A lower bound on the ⁵S° energy of Zn²⁶⁺, starting from three moments of the distance between electrons

In Zn²⁶⁺, N = 4 electrons move around a fixed nucleus of charge Z = 30. In atomic units their nonrelativistic Hamiltonian is H = Σ h_i + Σ 1/r_ij, with h = −½∇² − Z/r and the second sum over the 6 pairs. We bound E, the lowest energy with total spin S = 2, orbital angular momentum L = 0 and odd parity, in the continuum and not just in a basis set. H conserves those and the z components of S and L, so we fix them all. States and levels of H always mean those of this sector. Working is shown rounded, but the final bounds have been verified in interval arithmetic from the exact integrals. Bounds on E are rounded outwards, and the windows between them come from the printed numbers. Some other working uses unrounded values, so its last digits may not match, and a number printed as zero may only be small.

Shells and pairs
The levels of h are −Z²/2n², which is −450 for the K shell (1s) and −112.5 for the L shell (2s and 2p). Call everything orthogonal to them external, or X. There h ≥ −Z²/18 = −50.00. All the spins are parallel, so the K shell holds at most one electron. The lowest occupation of the shells is KL³, with a one-electron energy of −(7/8)Z² = −787.5. Its only ⁵S° term comes from the configuration 1s 2p³.

The mean of any function of r₁₂ in a pair state is a combination of the direct and exchange radial integrals F^k and G^k of its k-th Legendre component. For Z = 1 these are:
integral | r₁₂ | 1/r₁₂ | 1/r₁₂²
F⁰(1s,2s) | 1007/162 | 17/81 | 0.09007
G⁰(1s,2s) | −896/19683 | 16/729 | 512/10935
F⁰(1s,2p) | 2549/486 | 59/243 | 0.08833
G¹(1s,2p) | −896/2187 | 112/2187 | 256/3645
F⁰(2s,2p) | 2001/256 | 83/512 | 17/420
G¹(2s,2p) | −837/256 | 45/512 | 3/56
F⁰(2p,2p) | 1815/256 | 93/512 | 11/210
F²(2p,2p) | −165/256 | 45/512 | 2/21

They scale as 1/Z, Z and Z². Here are the pair states at Z = 30, with the mean number of pairs that the ⁵S° term has in each.
pair | number | integrals | ⟨r₁₂⟩ | ⟨1/r₁₂⟩ | ⟨1/r₁₂²⟩
1s2s ³S | 0 | F⁰ − G⁰ | 0.2087 | 5.638 | 38.92
1s2p ³P° | 3 | F⁰ − (1/3)G¹ | 0.1794 | 6.772 | 58.43
2s2p ³P° | 0 | F⁰ − (1/3)G¹ | 0.2969 | 3.984 | 20.36
2p² ³P | 3 | F⁰ − (1/5)F² | 0.2406 | 4.922 | 30.00

The upper bound
Summed over the pairs, the repulsion is 3·6.772 + 3·4.922 = 35.08, so the hydrogenic state has the energy −752.42. With Z − q in place of Z in its orbitals, it has −(7/8)(Z² − q²) + 1.169(Z − q). That is least at q = 0.668, and gives E ≤ −752.80. Hydrogenic orbitals with the separate charges 29.9 for 1s and 28.6 for 2p give E ≤ −753.14.

A first lower bound
Bazley's inequality says that 1/r₁₂ ≥ Π(Π r₁₂ Π)⁻¹Π for any projector Π on pair states. For each pair we may choose Π according to where the other electrons are, since that commutes with everything that acts on the pair. Take Π to project on the KL or LL pair states, whichever makes the number of K electrons 1, and Π = 0 if neither does. The resulting Hamiltonian conserves the occupation of the shells. With one K electron, each pair within the K and L shells keeps a repulsion of 1/⟨r₁₂⟩. All other pairs keep nothing.

In KL³ the repulsion kept is 3·5.575 + 3·4.156 = 29.19, which gives an energy of −758.31. In KL²X, the K and L electrons must have spin 3/2. Of such terms, 1s 2s 2p ⁴P° keeps the least repulsion, 4.791 + 5.575 + 3.368 = 13.73. In the same way, each other occupation that occurs in the sector has a floor under its energy.
occupation | one-electron energy ≥ | lowest term | repulsion kept | floor
KL²X | −725.00 | 1s 2s 2p ⁴P° | 13.73 | −711.27
KLX² | −662.50 | 1s 2s ³S | 4.79 | −657.71
L⁴ | −450.00 | – | 0 | −450.00
L³X | −387.50 | – | 0 | −387.50
L²X² | −325.00 | – | 0 | −325.00
Of the remaining occupations that symmetry doesn't rule out, KX³ has the lowest floor, −600.00.
Every floor is higher, so E ≥ −758.31.

Spending the spare energy
The other occupations have energy to spare, and we can trade it for more repulsion in the lowest one. Write V = 1/r₁₂, W = Π(Π r₁₂ Π)⁻¹Π and Q = 1 − Π. Bazley's inequality loses Δ = ΠVΠ − W. For any operator Y, expanding (1 − r₁₂Y)†V(1 − r₁₂Y) ≥ 0 gives V ≥ Y + Y† − Y†r₁₂Y. With Y = (1 − τ)W + τVΠ, that is V ≥ ΠVΠ − (1 − τ)²Δ + τ(QVΠ + ΠVQ). The last term takes the pair out of Π, and we remove it by completing a square with any κ > 0:
V ≥ ΠVΠ − (1 − τ)²Δ − τ²σ²/κ − κQ, where σ² = ΠV²Π − (ΠVΠ)².
The best τ is Δκ/(Δκ + σ²), which recovers τΔ. In return, a pair that is outside Π now attracts with strength κ. We use this only where the other electrons' shells are those of KL³ less a pair in Π, with its own κ and τ for KL and LL pairs, and keep Bazley's inequality elsewhere.

For example, 1s2p ³P° has Δ = 6.772 − 1/0.1794 = 1.20 and σ² = 58.43 − 6.772² = 12.6. For small κ a class of pairs recovers about κΔ²/σ². Q can be divided as well. Let a pair with both electrons external pay κ′ in place of κ. If σ′² is the share of σ² that comes from such states, then σ²/κ becomes (σ² − σ′²)/κ + σ′²/κ′. Finding σ′² takes further exact integrals, beyond the three moments. Summed over the pairs:
pairs | Δ | σ² | σ′² | Δ²/σ²
KL | 3.59 | 37.7 | 11.8 | 0.34
LL | 2.30 | 17.3 | 9.74 | 0.30

Each other occupation pays for every pair whose removal leaves the same shells as removing a pair from KL³. Its spare energy, the height of its floor above −758.31, has to cover both that payment and the gain in the bound.
occupation | spare energy | payment
KL²X | 47.04 | κ_KL + 2κ_LL
KLX² | 100.6 | κ′_LL
L⁴ | 308.3 | 6κ_KL
L³X | 370.8 | 3κ_KL
L²X² | 433.3 | κ′_KL

The occupation with the least to spare for each payment is KL²X. A unit of its spare energy buys at first 0.34 from KL pairs or 0.30/2 = 0.15 from LL pairs, if κ′ = κ. We optimize the prices in several forms, to two digits, and note which occupation has the least left over.
form | κ_KL | κ_LL | κ′_KL | κ′_LL | least left over | gain
all equal | 14 | 14 | 14 | 14 | KL²X | 3.55
only KL pairs | 44 | 0 | 44 | 0 | KL²X | 2.90
only LL pairs | 0 | 22 | 0 | 22 | KL²X | 1.71
κ′ = κ in each class | 24 | 9.4 | 24 | 9.4 | KL²X | 3.77
all free | 25 | 8.8 | 420 | 96 | KL²X | 4.39

The proof
KL pairs: σ²/κ is 25.9/25 + 11.8/420 = 1.06, so take τ = 0.77 ≈ 3.59/(3.59 + 1.06). The loss is 0.23²·3.59 + 0.77²·1.06 = 0.820.
LL pairs: σ²/κ is 7.59/8.8 + 9.74/96 = 0.963, so take τ = 0.70 ≈ 2.30/(2.30 + 0.963). The loss is 0.30²·2.30 + 0.70²·0.963 = 0.679.
So KL³ keeps a repulsion of 35.08 − 1.50 = 33.58, for an energy of −753.92. After paying, the lowest other floors are −711.27 − 25 − 2·8.8 = −753.87 for KL²X, −657.71 − 96 = −753.71 for KLX² and −325.00 − 420 = −745.00 for L²X².

Result
−753.92 ≤ E ≤ −753.14. The window of 0.78 is 2.2% of the hydrogenic state's repulsion, where Bazley's inequality alone left 5.17. For comparison, the hydrogenic 1s 2s 2p² ⁵P has a repulsion of 1.069Z, so with q = 0.611 its energy is at most −755.75. That proves that the lowest ⁵S° state lies at least 1.83 above the lowest ⁵P state.